Two electrons in an elliptic quantum dot

Two electrons in a trap with frequencies 1 and 1.2 have the relative Hamiltonian H = p² + ¼[x² + 1.44y²] + λ/r on ℝ², in oscillator units, with λ = 9. E₁ ≤ E₂ ≤ … are its singlet levels that are even in x and even in y.

Bounds, including ρ, are rounded outwards (lower ones down, upper ones up). Gaps come from the printed numbers.

At λ = 0, the levels (i + ½) + 1.2(j + ½), with i even and j even, begin with 1.1 at (0, 0), 3.1 at (2, 0), 3.5 at (0, 2), 5.1 at (4, 0), 5.5 at (2, 2), 5.9 at (0, 4), 7.1 at (6, 0), 7.5 at (4, 2), 7.9 at (2, 4), 8.3 at (0, 6) and 9.1 at (8, 0). The tangent 9/r ≥ 13.5/2.65 − 4.5r²/2.65³ takes 0.96724 off each squared trap frequency, leaving modes 0.1810 and 0.6876. So E₁ ≥ 5.528 from 5.0943 + 0.5 × 0.1810 + 0.5 × 0.6876 and E₂ ≥ 5.890 from 5.0943 + 2.5 × 0.1810 + 0.5 × 0.6876.

Trial functions are rᵏ cos lθ exp(−0.275r²), with θ the angle from the x axis and |l| ≤ k ≤ D, where the two lowest powers of l = 0 enter only as 1 + λr to keep ⟨H²⟩ finite. H sends rᵏ to (l² − k²)rᵏ⁻² + λrᵏ⁻¹ + (1.1k + 1.1)rᵏ + (0.0575 − 0.11 cos²θ)rᵏ⁺², and between l = 0, 2 and 4, cos²θ has diagonal 1/2, 1/2, 1/2 and couplings √(1/8) and 1/4.

Levels rise with λ, and if Eₙ₊₁ ≥ ρ, a state with mean η < ρ and variance σ² proves Eₙ ≥ η − σ²/(ρ − η). So start from E₁₁ ≥ 9.1, and raise λ while the Ritz value of E₁₀ (D = 28) stays under that.
λ | Ritz values just below η | η − σ²/(ρ − η) | from here on
1.25 | 6.66, 7.66, 7.99, 8.39 | 8.9535 − (1.5×10⁻²⁵)/(9.1 − 8.9535) | E₁₀ ≥ 8.953
2.5 | 6.62, 7.37, 8.13, 8.47 | 8.8663 − (2.1×10⁻²⁵)/(8.953 − 8.8663) | E₉ ≥ 8.866
3.5 | 6.61, 7.05, 7.88, 8.46 | 8.83502 − (8.30×10⁻²⁵)/(8.866 − 8.83502) | E₈ ≥ 8.835
4.5 | 6.31, 6.97, 7.46, 8.35 | 8.7826 − (4.6×10⁻²⁴)/(8.835 − 8.7826) | E₇ ≥ 8.782
5.25 | 5.65, 6.66, 7.23, 7.77 | 8.6727 − (1.7×10⁻²⁵)/(8.782 − 8.6727) | E₆ ≥ 8.672
7.25 | 5.60, 6.47, 7.52, 7.90 | 8.5658 − (6.5×10⁻²⁶)/(8.672 − 8.5658) | E₅ ≥ 8.565
9 | 6.31, 7.15, 8.19 | 8.4749 − (5.2×10⁻²⁶)/(8.565 − 8.4749) | E₄ ≥ 8.474

At λ = 9, take ρ = 8.474. On the lowest three Ritz vectors, each negative eigenvalue μ of H − ρ against (H − ρ)² gives one of Lehmann's lower bounds ρ + 1/μ, from E₃ down. E₁'s gap is relative to its Coulomb shift 5.21.
D | functions | E₃ | E₂ | E₁ | σ² for E₁ | gap | time
4 | 8 | [7.14, 8.37] | [6.31, 7.17] | [−1.74, 6.32] | 0.029 | 155% | 10 ms
6 | 15 | [8.05, 8.20] | [7.1442, 7.1460] | [6.30757, 6.30772] | 0.00029 | 0.0029% | 10 ms
8 | 24 | [8.1926, 8.1947] | [7.145612, 7.145628] | [6.30768235, 6.30768317] | 1.7×10⁻⁶ | 1.6×10⁻⁵% | 20 ms
12 | 48 | [8.19456751, 8.19456762] | [7.145625179, 7.145625181] | [6.307682983, 6.307682984] | 4.3×10⁻¹¹ | 1.9×10⁻⁸% | 30 ms
Neither 3.1 nor 5.890 could have served as Temple's ρ for E₁. E₁'s trial state has weights 0.8369, 0.1601, 0.0029 in l = 0, 2, 4, and under 0.0001 in each other l.